The low levels of Li₄H₂¹³⁺ as a piece of the face-centred cubic lattice

Nuclei 1–6, of charges 3, 3, 1, 3, 1, 3, are fixed at (0,0,0), (0,1,1), (1,0,1), (1,1,2), (1,2,1) and (2,2,2), in units of 1.2/√2. An electron in ℝ³, at distances r₁, …, r₆ from them, has H = −½Δ − 3/r₁ − 3/r₂ − 1/r₃ − 3/r₄ − 1/r₅ − 3/r₆ in atomic units. Which levels lie below −8.405, and in what order?

Bounds are rounded outwards (lower ones down, upper ones up). Gaps come from the printed bounds.

The point group C₂ makes the sites within {1,6}, {2,4} and {3,5} equivalent. Its 2 symmetry sectors are named here by a function that belongs to each, about the centroid, (s) being the invariant one. The second level of (s) is called 2(s). One s orbital on each of the 6 sites spans 3×(s) and 3×(y), and the 18 p orbitals span 9×(s) and 9×(y).

The table gives the distances Rᵢⱼ and, from their unrounded values, the potential of the other charges Zⱼ and ⟨H⟩ (rounded up) in each nucleus's own 1s orbital.
site | to 1 | to 2 | to 3 | to 4 | to 5 | to 6 | Σ Zⱼ/Rᵢⱼ | 1s energy
1 | 0 | 1.2 | 1.2 | 2.08 | 2.08 | 2.94 | 6.28 | −10.7
2 | 1.2 | 0 | 1.2 | 1.2 | 1.2 | 2.08 | 8.11 | −12.5
3 | 1.2 | 1.2 | 0 | 1.2 | 1.70 | 2.08 | 9.53 | −8.41

By Birman–Schwinger, the levels below −(4.1)²/2 are as many as the eigenvalues above 4.1 of Σ ZᵢPᵢₙ/n, where Zᵢ is site i's charge and Pᵢₙ projects on its shell n of Sturmians (hydrogen orbitals with exponent 4.1) in the inner product of −½Δ + 8.405. Past shell N, replacing 1/n by 0 can only lower that count, and by 1/(N+1) only raise it. The larger count is finite once 14/(N+1) < 4.1, from N = 3 on. Interval arithmetic gives these numbers of levels in each sector, and of states in all:
N | (s) | (y) | states | time
2 | ≥0 | ≥0 | ≥0 | 2 ms
3 | 1–10 | 0–9 | 1–19 | 9 ms
4 | 1–5 | 1–4 | 2–9 | 20 ms
6 | 2–3 | 2–3 | 4–6 | 70 ms
8 | 3 | 3 | 6 | 0.3 s
So exactly 6 states, not counting spin, lie below −8.405.

Moving the exponent from 4.1 until a count changes encloses each level E.
level | N=4 (0.1 s) | N=6 (0.2 s) | N=9 (2.3 s) | functions | last gap/(−E)
1(s) | [−14.8, −11.1] | [−13.66, −12.68] | [−13.40, −13.13] | 855 | 2%
2(s) | [−13.9, −7.6] | [−11.8, −9.2] | [−11.00, −10.29] | 855 | 7%
3(s) | [−9.94, −7.02] | [−9.12, −8.28] | [−8.94, −8.78] | 855 | 2%
1(y) | [−14.3, −9.3] | [−12.8, −11.0] | [−12.32, −11.92] | 855 | 3%
2(y) | [−13.8, −7.6] | [−11.6, −9.2] | [−10.84, −10.13] | 855 | 7%
3(y) | [−9.58, −6.08] | [−8.99, −7.85] | [−8.83, −8.58] | 855 | 3%
Of 9 pairs of levels in different sectors, these columns order 1, 5 and 7. N = 9 proves 1(s) < 1(y) < (2(s), 2(y), overlapping) < (3(s), 3(y), overlapping).

The counts are also what Lehmann's method needs. If (H−λ)(H+8.405) is negative on the span of m independent trial functions of a sector, the top m of its counted levels lie above λ. With Ritz's upper bounds, even-tempered s, p, d and f Gaussians of that symmetry give
1(s) in [−13.29485, −13.29465], 2(s) in [−10.72120, −10.72089] and 3(s) in [−8.8858, −8.8822] (456 functions, 13 s);
1(y) in [−12.15633, −12.15610], 2(y) in [−10.55559, −10.55531] and 3(y) in [−8.7520, −8.7479] (456 functions, 13 s).
Taking the better of each pair of bounds, 1(s) < 1(y) < 2(s) < 2(y) < 3(s) < 3(y).

The first excitation, to 1(y), costs between 1.13 and 1.14.

With all lengths times 0.5, N = 9 gives 1(s) in [−22.068, −21.985], 1(y) in [−18.07, −17.91], 2(s) in [−14.66, −14.44], 2(y) in [−14.223, −14.134], 3(s) in [−12.568, −12.476] and 3(y) in [−10.81, −10.58]. So these levels have the same order at both sizes.